An exciton in a polarizable monolayer in a magnetic field

The Rytova–Keldysh attraction with screening length r₀ = 5 is v = ∫₀^∞ e^(−t) dt/√(r² + 25t²). In excitonic units the relative motion in the continuum plane has H = −½∇² + V, with V = −v + 0.0002r² for equal masses and zero pseudomomentum in a field B = 0.04. Enclose E, the second level with angular momentum m = 0.

Bounds are rounded outwards (lower ones down, upper ones up), and coefficients so as to lower each tangent and raise the parabola. Gaps and percentages come from the printed numbers.

Near 0, v ≈ 0.2 ln(5.615/r) + 0.04r, and far out v ≈ 1/r − 25/r³. Since V ≥ −1/r, the Coulomb level with one node, n = 3/2, gives E ≥ −1²/(2·1.5²) = −2/9. V is convex in 1/r, so it lies above its tangent at r = 4.3, −0.0416 − 0.5268/r. Hence E ≥ −0.0416 − 0.5268²/(2·1.5²) ≥ −0.1033. V is concave in r², so it lies below the parabola −0.1354 + 0.0006858r² that touches at r = 9. Its frequency is ω = √0.0013716, so E ≤ −0.1354 + 3ω ≤ −0.0242.

Some values, each from the unrounded v:
r | r·v | V | tangent | parabola
0.2 | 0.135 | −0.675 | −2.68 | −0.135
0.8 | 0.334 | −0.418 | −0.700 | −0.135
2 | 0.538 | −0.268 | −0.305 | −0.133
4 | 0.705 | −0.173 | −0.173 | −0.124
6 | 0.793 | −0.125 | −0.129 | −0.111
8 | 0.846 | −0.0929 | −0.107 | −0.0915
10 | 0.881 | −0.0681 | −0.0943 | −0.0668
20 | 0.955 | 0.0323 | −0.0679 | 0.139
40 | 0.986 | 0.295 | −0.0548 | 0.962

Temple's E ≥ ⟨H⟩ − variance/(ρ − ⟨H⟩) needs a floor ρ under all but two levels of m = 0. The tangent at r = 7.4, with n = 5/2, gives 0.0086 − 0.8156²/(2·2.5²) ≥ −0.0447. Counting nodes in a staircase below V gives ρ = 0.0021.

Lehmann's and Ritz's bounds from (1 + αr)exp(−αr), with a geometric sequence of α chosen afresh in each row. The moments (uncertified) are Ritz's, and the variance is that of the mixture with the highest Temple bound. Gaps are relative to the last ⟨v⟩.
functions | first α | ratio | ⟨r⟩ | ⟨v⟩ | variance | lower | upper | gap/⟨v⟩ | seconds, given the α
2 | 0.39 | 1.2 | 7.71 | 0.136 | 1.7e-4 | −0.0632 | −0.0603 | 0.022 | 0.03
3 | 0.28 | 1.2 | 7.72 | 0.133 | 1.3e-4 | −0.0622 | −0.0608 | 0.010 | 0.02
4 | 0.5 | 1.2 | 7.50 | 0.135 | 3.6e-5 | −0.06153 | −0.06102 | 0.0038 | 0.1
6 | 0.5 | 1.2 | 7.59 | 0.134 | 2.1e-5 | −0.06125 | −0.06107 | 0.0013 | 0.04
9 | 0.5 | 1.2 | 7.57 | 0.134 | 5.4e-6 | −0.061147 | −0.061092 | 4.1e-4 | 0.08
13 | 0.5 | 1.2 | 7.57 | 0.134 | 9.3e-7 | −0.061108 | −0.061095 | 9.7e-5 | 0.1
18 | 0.2 | 1.3 | 7.57 | 0.134 | 9.4e-8 | −0.0610976 | −0.0610960 | 1.2e-5 | 0.1

So −0.0610976 ≤ E ≤ −0.0610960. Half of the variance comes from r < 2.5 with two functions, and from r < 0.020 with 18. Relative to ⟨v⟩, the earlier lower bounds fall short of the best upper one by 120% (Coulomb) and 31% (tangent).

Varying B:
B | tangent | parabola | lower | upper
0.014 | −0.1066 | −0.041 | −0.07420 | −0.07418
0.028 | −0.1052 | −0.0332 | −0.06833 | −0.06831
0.04 | −0.1033 | −0.0242 | −0.06110 | −0.06109
0.056 | −0.0999 | −0.0103 | −0.04924 | −0.04922
0.112 | −0.082 | 0.0484 | 0.00412 | 0.00414